Bottom of the lowest band, from local energies, in an orthorhombic lattice with space group Pbam

A particle in the infinite continuum has H = −∇² + V, where

V = −0.8 C₁ + 1.5 C₂ + C₃
C₁ = cos z
C₂ = cos x cos y
C₃ = sin 2x sin y cos z

The coordinates are the phases bᵢ·r of the cell's reciprocal basis, so ∇² = ∂x² + 1.5∂y² + 2∂z², with energies in units of ħ²b₁²/2m. Reciprocal vectors G = (h, j, l) have integer entries, and |G|² = h² + 1.5j² + 2l². Bound the least energy E₀, which is measured from V's mean.

Bounds are rounded outwards (lower ones down, upper ones up). Percentages come from the printed numbers.

Term by term V ≥ −(0.8×1 + 1.5×1 + 1×1) = −3.3, and subdividing the cell proves V ≥ v = −2.37. To improve on E₀ ≥ −2.37, write H = (∇ + ∇S)†·(∇ + ∇S) + ε, with S real and periodic. Here ε = V + ∇²S − |∇S|² is the local energy of exp(−S). The first term is nonnegative and annihilates exp(−S), so min ε ≤ E₀ ≤ max ε (Barta).

Build S from C₁, C₂ and C₃. Each symmetrized wave C below has −∇²C = tC, so its coefficient in ∇Cᵢ·∇Cⱼ is that in CᵢCⱼ times (tᵢ + tⱼ − t)/2.

wave | t | size at most
C₁ | 2 | 1
C₂ | 2.5 | 1
C₃ | 7.5 | 1
C₄ = cos 2x | 4 | 1
C₅ = cos x cos y cos z | 4.5 | 1
C₆ = sin 2x sin y | 5.5 | 1
C₇ = cos 2y | 6 | 1
C₈ = cos 2z | 8 | 1
C₉ = sin x sin 2y cos z | 9 | 1
C₁₀ = cos 2x cos 2y | 10 | 1
C₁₁ = sin 2x sin y cos 2z | 13.5 | 1
C₁₂ = cos 2y cos 2z | 14 | 1
C₁₃ = cos 4x | 16 | 1
C₁₄ = sin 3x sin 2y cos z | 17 | 1
C₁₅ = cos 4x cos 2y | 22 | 1
C₁₆ = cos 4x cos 2z | 24 | 1
C₁₇ = cos 4x cos 2y cos 2z | 30 | 1

C₁² = 1/2 + (1/2) C₈, so |∇C₁|² = 1 − C₈
C₁C₂ = C₅, so ∇C₁·∇C₂ = 0
C₁C₃ = (1/2) C₆ + (1/2) C₁₁, so ∇C₁·∇C₃ = C₆ − C₁₁
C₂² = 1/4 + (1/4) C₄ + (1/4) C₇ + (1/4) C₁₀, so |∇C₂|² = 5/8 + (1/8) C₄ − (1/8) C₇ − (5/8) C₁₀
C₂C₃ = (1/4) C₉ + (1/4) C₁₄, so ∇C₂·∇C₃ = (1/8) C₉ − (7/8) C₁₄
C₃² = 1/8 − (1/8) C₇ + (1/8) C₈ − (1/8) C₁₂ − (1/8) C₁₃ + (1/8) C₁₅ − (1/8) C₁₆ + (1/8) C₁₇, so |∇C₃|² = 15/16 − (9/16) C₇ + (7/16) C₈ − (1/16) C₁₂ + (1/16) C₁₃ − (7/16) C₁₅ + (9/16) C₁₆ − (15/16) C₁₇

For S = s₁C₁ + s₂C₂ + s₃C₃, ε has mean −s₁² − 0.625 s₂² − 0.9375 s₃², and its terms include C₁ times −0.8 − 2 s₁, C₂ times 1.5 − 2.5 s₂ and C₃ times 1 − 7.5 s₃.

The coefficients −0.4, 0.6 and 2/15 would make ∇²S cancel V. Tuned for a term-by-term estimate, S = −0.37 C₁ + 0.6 C₂ + 0.13 C₃ gives
ε = −0.37774375 − 0.06 C₁ + 0.025 C₃ − 0.045 C₄ + 0.0962 C₆ + 0.05450625 C₇ + 0.12950625 C₈ − 0.0195 C₉ + 0.225 C₁₀ − 0.0962 C₁₁ + 0.00105625 C₁₂ − 0.00105625 C₁₃ + 0.1365 C₁₄ + 0.00739375 C₁₅ − 0.00950625 C₁₆ + 0.01584375 C₁₇.
The waves add up to at most 0.9223 in size, so E₀ ≥ −1.301.

Tuned for the true minimum, S = −0.29 C₁ + 0.46 C₂ + 0.12 C₃ gives
ε = −0.22985 − 0.22 C₁ + 0.35 C₂ + 0.1 C₃ − 0.02645 C₄ + 0.0696 C₆ + 0.03455 C₇ + 0.0778 C₈ − 0.0138 C₉ + 0.13225 C₁₀ − 0.0696 C₁₁ + 0.0009 C₁₂ − 0.0009 C₁₃ + 0.0966 C₁₄ + 0.0063 C₁₅ − 0.0081 C₁₆ + 0.0135 C₁₇.
Subdivision proves −0.685 ≤ ε ≤ 0.58 everywhere.

Since min ε is concave in S, it can be maximized numerically, and then proved by subdivision. The listed waves join S in order of their terms' sizes in the last ε above. The shortfall is measured from the upper end of −0.38408 ≤ E₀ ≤ −0.38407, which Ritz's method and a Schur complement give in 523 fully symmetric functions (the ground state is positive, so it has that symmetry).

waves in S | rounded coefficients of C₁, C₂, C₃ | E₀ ≥ | relative shortfall | time
C₁, C₂ and C₃ | −0.30, 0.46, 0.13 | −0.680 | 77% | 0.1 s
+ C₁₀, C₁₄ | −0.27, 0.53, 0.14 | −0.607 | 58% | 0.2 s
+ C₆, C₈, C₁₁ | −0.38, 0.56, 0.12 | −0.489 | 27% | 0.3 s
+ C₄, C₇, C₉, C₁₆, C₁₇ | −0.37, 0.56, 0.13 | −0.445 | 16% | 1.2 s
+ C₅, C₁₂, C₁₃, C₁₅ | −0.37, 0.56, 0.13 | −0.441 | 15% | 1.8 s
+ 17 more from the previous row's ε | −0.39, 0.58, 0.13 | −0.3938 | 2.5% | 1.3 s

Second-order perturbation theory gives −0.8²×(1/2)/2 − 1.5²×(1/4)/2.5 − 1²×(1/8)/7.5 ≈ −0.4017, which is provably too low, by about 4.6% of |E₀|.

Scale V by λ, and compare the first row's bound and relative shortfall with those of the Schur complement on the 10 functions of least t, which lowers λV among the rest to a floor proved afresh for each λ. Barta's bounds use the unrounded coefficients.

λ | E₀ at most | floor of λV | rounded coefficients in S | Barta | Schur
0.25 | −0.0250294 | −0.591 | −0.093, 0.15, 0.034 | −0.0559 (123%) | −0.0250307 (0.0052%)
1 | −0.38407 | −2.37 | −0.30, 0.46, 0.13 | −0.680 (77%) | −0.3853 (0.32%)
4 | −4.28 | −9.46 | −0.74, 1.1, 0.36 | −5.20 (21%) | −4.85 (13%)
16 | −26.9 | −37.9 | −1.6, 2.2, 0.93 | −28.3 (5.2%) | −37.0 (38%)

Barta's bound is the higher only at λ = 16.